Ground-state bootstrap of a Kerr oscillator with one-photon driving

A bosonic mode a has, with no cut-off on the number of quanta,
  H = a†²a² − 2a†a + 0.5(a† + a) − 0.25(a†³a + a†a³).
Bound its lowest eigenvalue E₀ on both sides.

Bounds, including derived ones, are rounded outwards (lower ones down, upper ones up). Widths and growth factors come from the printed numbers, and keep two significant digits.

Means are taken in a ground state, averaged over complex conjugation, so they are real. The equation of motion is
  [a, H] = −0.75a†²a + 2a†a² − 0.25a³ − 2a + 0.5
For y(m, n) = ⟨a†ᵐaⁿ⟩, stationarity is the recursion
  −0.25(m − 3n) y(m + 2, n) + 2(m − n) y(m + 1, n + 1) − 0.25(3m − n) y(m, n + 2) + 0.75n(n − 1) y(m + 1, n − 1) + (m − n)(m + n − 3) y(m, n) − 0.75m(m − 1) y(m − 1, n + 1) − 0.5n y(m, n − 1) + 0.5m y(m − 1, n) + 0.25n(n − 2)(n − 1) y(m, n − 2) − 0.25m(m − 2)(m − 1) y(m − 2, n) = 0
Some of its first cases, as ⟨[O, H]⟩ = 0, are
  O = a: −0.25⟨a³⟩ + 1.25⟨a†a²⟩ − 2⟨a⟩ + 0.5 = 0
  O = a²: −0.5⟨a⁴⟩ + 4⟨a†a³⟩ − 1.5⟨a†²a²⟩ − 2⟨a²⟩ − 1.5⟨a†a⟩ + ⟨a⟩ = 0
  O = a†a²: 0.25⟨a†a⁴⟩ + 0.75⟨a†²a³⟩ − 1.5⟨a†a²⟩ − 0.5⟨a²⟩ + ⟨a†a⟩ = 0
  O = a³: −0.75⟨a⁵⟩ + 6⟨a†a⁴⟩ − 2.25⟨a†²a³⟩ − 4.5⟨a†a²⟩ + 1.5⟨a²⟩ − 1.5⟨a⟩ = 0
No operator lowers the ground energy, so ⟨O†[H, O]⟩ ≥ 0:
  O = a: ⟨a†a³⟩ − 2⟨a†²a²⟩ + 2⟨a†a⟩ − 0.5⟨a⟩ ≥ 0
  O = a†: −⟨a†a³⟩ + 2⟨a†²a²⟩ − 1.5⟨a²⟩ + 2⟨a†a⟩ + 0.5⟨a⟩ − 2 ≥ 0
  O = a†a: ⟨a†a³⟩ − 0.5⟨a⟩ ≥ 0
  O = a²: 2⟨a†²a⁴⟩ − 4⟨a†³a³⟩ + 1.5⟨a†a³⟩ + 2⟨a†²a²⟩ − ⟨a†a²⟩ ≥ 0
  O = a†²: −2⟨a†²a⁴⟩ + 4⟨a†³a³⟩ − 11.5⟨a†a³⟩ + 22⟨a†²a²⟩ + ⟨a†a²⟩ − 12⟨a²⟩ + 16⟨a†a⟩ + 2⟨a⟩ − 4 ≥ 0

For a short certificate, H equals −4.1 + v†Gv, where the positive pivots of G's Gaussian elimination show that it is a sum of squares:
  v = (a†a, a†², a, a†, 1), G = [0.93156, −0.25, −0.03351, 0.04556, −1.718; −0.25, 0.06844, 0, −0.01205, 0.4462; −0.03351, 0, 0.20353, 0.0538, 0.4471; 0.04556, −0.01205, 0.0538, 0.02715, 0.03144; −1.718, 0.4462, 0.4471, 0.03144, 3.93597], pivots ≈ 0.93, 0.0013, 0.14, 0.0024, 0.023
So E₀ ≥ −4.1.

By themselves, squares O†O with O above degree 2 add nothing, since their leading terms can't cancel. They count in the rows that impose both ⟨O†O⟩ ≥ 0 and ⟨O†[H, O]⟩ ≥ 0. The table has the least and greatest ⟨H⟩ that the constraints allow, for all O up to a degree, from exactly checked semidefinite duals. The width between them is relative to 0.367, the best upper bound's gain over the best coherent state, whose energy is about −3.472.

constraints | free moments | lower | upper | width | seconds
squares only | 8 | −3.874 | none | — | 0.02
both, degree 2 | 9 | −3.874 | −0.419 | 9.4 | 0.04
both, degree 3 | 12 | −3.8412 | −3.568 | 0.74 | 0.08
both, degree 4 | 15 | −3.83932651 | −3.83919 | 3.7×10⁻⁴ | 0.1
both, degree 5 | 18 | −3.839326397 | −3.839326396 | 2.7×10⁻⁹ | 0.2

A trial state with 70 oscillator states gives E₀ ≤ −3.839326396. With constraints left out at degree 4, each bound's distance from the opposite end of the best interval, [−3.839326397, −3.839326396], grows by the factor in brackets:

restriction | lower | upper
O above degree 2 only annihilates | −3.8474 (×71000) | −1.140 (×20000)
O above degree 2 has at most one creation operator | −3.8419 (×23000) | −3.060 (×5700)
⟨O†[H, O]⟩ ≥ 0 only to degree 3, stationarity kept | −3.83932688 (×4.2) | −3.83875 (×4.2)
⟨O†O⟩ only to degree 3 | −3.8407 (×12000) | −3.688 (×1100)

With ⟨H⟩ at most the trial state's energy, the constraints bound other means, beside uncertified values.

mean of | certified at degree 4 | an optimum with squares only
a†a | [2.39574, 2.39575] | 2.38
a†²a² | [4.64731, 4.64732] | 4.58
a† + a | [−2.91773, −2.91772] | −2.86
a†² + a² | [3.88607, 3.88608] | 3.72

The best coherent state, rounded to a = −1.5, gives E₀ ≤ −3.468. On the Fock states |1⟩, |2⟩, |3⟩, |4⟩, |5⟩,
  H = [−2, 0.5√2, −0.25√6, 0, 0; 0.5√2, −2, 0.5√3, −√3, 0; −0.25√6, 0.5√3, 0, 1, −1.5√5; 0, −√3, 1, 4, 0.5√5; 0, 0, −1.5√5, 0.5√5, 10],
and the vector (−0.68, 1, −0.62, 0.34, −0.18) gives E₀ ≤ −3.59. The ratio ⟨a†²a²⟩/⟨a†a⟩² is in [0.8096, 0.8097], so the number distribution is narrower than Poisson's.